Temple and Schur bounds for Fe₄ as a sulfide-bridged chain

All 4 sites are Fe³⁺ (s = 5/2). H = Σ J Sᵢ·Sⱼ over 3 bonds (model values, cm⁻¹):
J = 350 on 1–2, 2–3
J = 300 on 3–4
Bound E(S), the lowest energy of total spin S, and find the ground state's spin.

Bounds are rounded outwards (lower ones down, upper ones up), and the squared elements w and the terms of Schur's sum are rounded up. Errors and differences come from the printed numbers.

With S(…) summing spins, H is H₀ = 350 S(1,3)·S₂ plus V = 300 S₃·S₄. If S(1,3) and S(1,2,3) have spins a and b, H₀ has Kambe's levels ε = −175 a(a+1) + 175 b(b+1) − 1531.25. Also 300 S₃·S₄ ≥ −300×(5/2)×(5/2 + 1) = −2625.

By Weyl, a sector's nth level is at least its nth ε − 2625; ρ is this bound for n = 2. Its first Kambe state has ⟨H⟩ = η ≥ E, where each bond of V adds J × projection factors × the dot product of the groups it joins. V's squared elements w to other states follow from 6j symbols, and only nonzero ones are listed. Temple gives E ≥ η − Σw/(ρ − η) if η < ρ. The Schur complement gives E ≥ L if L < ρ and Σ w/(ε − 2625 − L) ≤ η − L.

S = 0, 6 multiplets: (a, b) = (5, 5/2) at ε = −5250, (4, 5/2) at −3500, (3, 5/2) at −2100, (2, 5/2) at −1050, …
  η = −5250 + 300×(6/7)×(−35/4) = −7500, and ρ = −6125.
  To (4, 5/2) at −3500: w = 300²×275/144 = 171875
  Temple: E ≥ −7500 − 171875/1375 ≥ −7625.0.
  Schur: L = −7615.4 works, as 171875/1490.4 ≤ 115.33 ≤ 115.4.

S = 1, 15 multiplets: (a, b) = (5, 5/2) at ε = −5250, (4, 3/2) at −4375, (5, 7/2) at −4025, (4, 5/2) at −3500, …
  η = −5250 + 300×(6/7)×(−31/4) = −50700/7, between −7242.86 and −7242.85, and ρ = −7000.
  To (4, 3/2) at −4375: w = 300²×77/54 < 128334
  To (5, 7/2) at −4025: w = 300²×75/98 < 68878
  To (4, 5/2) at −3500: w = 300²×10571/7056 < 134835
  To (4, 7/2) at −2275: w = 300²×25/2646 < 850.4
  Temple: E ≥ −7242.86 − 332897.4/242.85 ≥ −8613.7, worse than Weyl's −7875.
  Schur: L = −7614.2 works, as 128334/614.2 + 68878/964.2 + 134835/1489.2 + 850.4/2714.2 ≤ 208.95 + 71.44 + 90.55 + 0.32 = 371.26 ≤ 371.34.

S = 2, 21 multiplets: (a, b) = (5, 5/2) at ε = −5250, (4, 3/2) at −4375, (5, 7/2) at −4025, (3, 1/2) at −3500, …
  η = −5250 + 300×(6/7)×(−23/4) = −47100/7, between −6728.58 and −6728.57, and ρ = −7000.
  To (4, 3/2) at −4375: w = 300²×11/3 = 330000
  To (5, 7/2) at −4025: w = 300²×405/196 < 185970
  To (4, 5/2) at −3500: w = 300²×5819/7056 < 74222
  To (4, 7/2) at −2275: w = 300²×5/196 < 2296
  Temple fails, as η ≥ ρ.
  Schur: L = −7566.5 works, as 330000/566.5 + 185970/916.5 + 74222/1441.5 + 2296/2666.5 ≤ 582.53 + 202.92 + 51.49 + 0.87 = 837.81 ≤ 837.92.

S = 3, 24 multiplets: (a, b) = (5, 5/2) at ε = −5250, (4, 3/2) at −4375, (5, 7/2) at −4025, (3, 1/2) at −3500, …
  η = −5250 + 300×(6/7)×(−11/4) = −41700/7, between −5957.15 and −5957.14, and ρ = −7000.
  To (4, 3/2) at −4375: w = 300²×11/2 = 495000
  To (5, 7/2) at −4025: w = 300²×675/196 < 309949
  To (4, 5/2) at −3500: w = 300²×1331/7056 < 16978
  To (4, 7/2) at −2275: w = 300²×25/588 < 3827
  Temple fails, as η ≥ ρ.
  Schur: L = −7452.3 works, as 495000/452.3 + 309949/802.3 + 16978/1327.3 + 3827/2552.3 ≤ 1094.41 + 386.33 + 12.8 + 1.5 = 1495.04 ≤ 1495.15.

Diagonalization certifies −7570.433 ≤ E(0) ≤ −7570.432. Errors from that upper end, relative to η − E ≈ −7500 + 7570.432 = 70.432, with Schur and Ritz keeping the lowest Kambe states exactly:
  Weyl: ≥ −7875 (432%)
  Temple: ≥ −7625.0 (77%)
  1 state: ≥ −7615.4 (64%), ≤ −7500 (100%)
  2 states: ≥ −7572.5 (2.9%), ≤ −7566.9 (5.0%)
  3 states: ≥ −7570.510 (0.11%), ≤ −7570.28 (0.22%)
  5 states: ≥ −7570.434 (<0.01%), ≤ −7570.432 (<0.01%)
Second-order perturbation theory, −7500 − 171875/1750 ≈ −7598.2, is too low by 39% of η − E.

For other spins Weyl gives E(4) ≥ −7875 from (5, 5/2), E(5) ≥ −7875 from (5, 5/2), E(6) ≥ −6650 from (5, 7/2), and no less for the rest. Schur improves that to E(4) ≥ −7266.7 and E(5) ≥ −6754.4. That leaves S = 0 and 1 open. With every sector diagonalized, E(0) ≤ −7570.432 and any other spin has E ≥ −7418.36, so 0 is lowest, by at least 152.072 cm⁻¹.